Two proposed lower bounds for three attracting masses, 1, 2 and 5

In the 3D continuum (ħ = 1), three particles with masses 1, 2 and 5 have
H = p₁²/2 + p₂²/4 + p₃²/10 − 5/r₁₂ − 1/r₁₃ − 1/r₂₃.
E is the bottom of the spectrum at zero total momentum.
Test these claims.
(a) With reduced masses 2/3, 5/6 and 10/7, no pair can lie below its own ground state, so E ≥ −25/3 − 5/12 − 5/7.
(b) Replace each −g/r by its tangent in r², −3g/(2d) + gr²/(2d³), with g/d³ = 0.5mᵢmⱼ. All six modes then have frequency √4, so E ≥ 3√4 − 1.5·(25^(1/3) + 2.5^(1/3) + 5^(1/3)).

Final and intermediate bounds are rounded outwards (lower ones down, upper ones up) unless marked otherwise, with their coefficients rounded in the safe direction. The gap comes from the printed bounds.

1. A trial state. Any state's mean energy bounds E from above. Put r₁₂ = x + y, r₁₃ = x + z, r₂₃ = y + z, with volume r₁₂r₁₃r₂₃ dx dy dz. For the weight exp(−αx − βy − γz), let Π = αβγ. In units of 1/Π³, the overlap (the integral of 1) is 2(α + β + γ)(αβ + αγ + βγ) − 4Π, and the integral of 1/r₁₂ is 2α²β² + (α + β + γ)Π. By parts, ψ = e^(−F) has ⟨p²⟩ = ⟨∇²F⟩/2. Take ψ = exp(−3r₁₂/2 − r₁₃/2 − r₂₃).
ψ² has (α, β, γ) = (4, 5, 3), Π = 60 and overlap 2·12·47 − 4·60 = 888. 1/r₁₂ gives 2·20² + 720 = 1520, 1/r₁₃ gives 2·12² + 720 = 1008 and 1/r₂₃ gives 2·15² + 720 = 1170.
Then p₁² gives (3/2)·1520 + (1/2)·1008 = 2784, p₂² gives (3/2)·1520 + 1170 = 3450 and p₃² gives (1/2)·1008 + 1170 = 1674. The kinetic energy is (1/2)·2784 + (1/4)·3450 + 0.1·1674 = 2421.9 and the net attraction is 5·1520 + 1008 + 1170 = 9778.
Multiplying the exponents by λ gives ⟨H⟩ ≤ 2.7274λ² − 11.011λ. At λ ≈ 2.019, E ≤ −11.011²/(4·2.7274) ≤ −11.11.

2. A bound that holds. Each of these momenta is conjugate to its pair's separation, and is squared using p₁ + p₂ + p₃ = 0:
k₁₂ = 0.65p₁ − 0.35p₂, k₁₂² = 0.65p₁² + 0.35p₂² − 0.2275p₃²
k₁₃ = p₁/3 − 2p₃/3, k₁₃² = p₁²/3 − 2p₂²/9 + 2p₃²/3
k₂₃ = p₂/4 − 3p₃/4, k₂₃² = −3p₁²/16 + p₂²/4 + 3p₃²/4
The kinetic energy is at least 0.717k₁₂² + 0.199k₁₃² + 0.173k₂₃², term by term:
p₁²: 0.65·0.717 + (1/3)·0.199 − (3/16)·0.173 ≤ 1/2
p₂²: 0.35·0.717 − (2/9)·0.199 + (1/4)·0.173 ≤ 1/4
p₃²: −0.2275·0.717 + (2/3)·0.199 + (3/4)·0.173 ≤ 0.1
As ak² − g/r ≥ −g²/(4a), E ≥ −(25/0.717 + 1/0.199 + 1/0.173)/4 ≥ −11.42.

3. The claims.
(a) comes to −9.47 (rounded down), and is false: the trial state lies at least 1.64 below it. At zero total momentum the pairs' kinetic energies add up to the total only with the weights (mᵢ + mⱼ)/8, which are 3/8, 3/4 and 7/8.
(b) comes to −2.99 (rounded down), and is false: the trial state lies at least 8.12 below it. −1/r is concave in r², so its tangents lie above it, and the number is an upper bound.

Result: −11.42 ≤ E ≤ −11.11. The gap is 2.8% of the trial state's total binding, 11.11.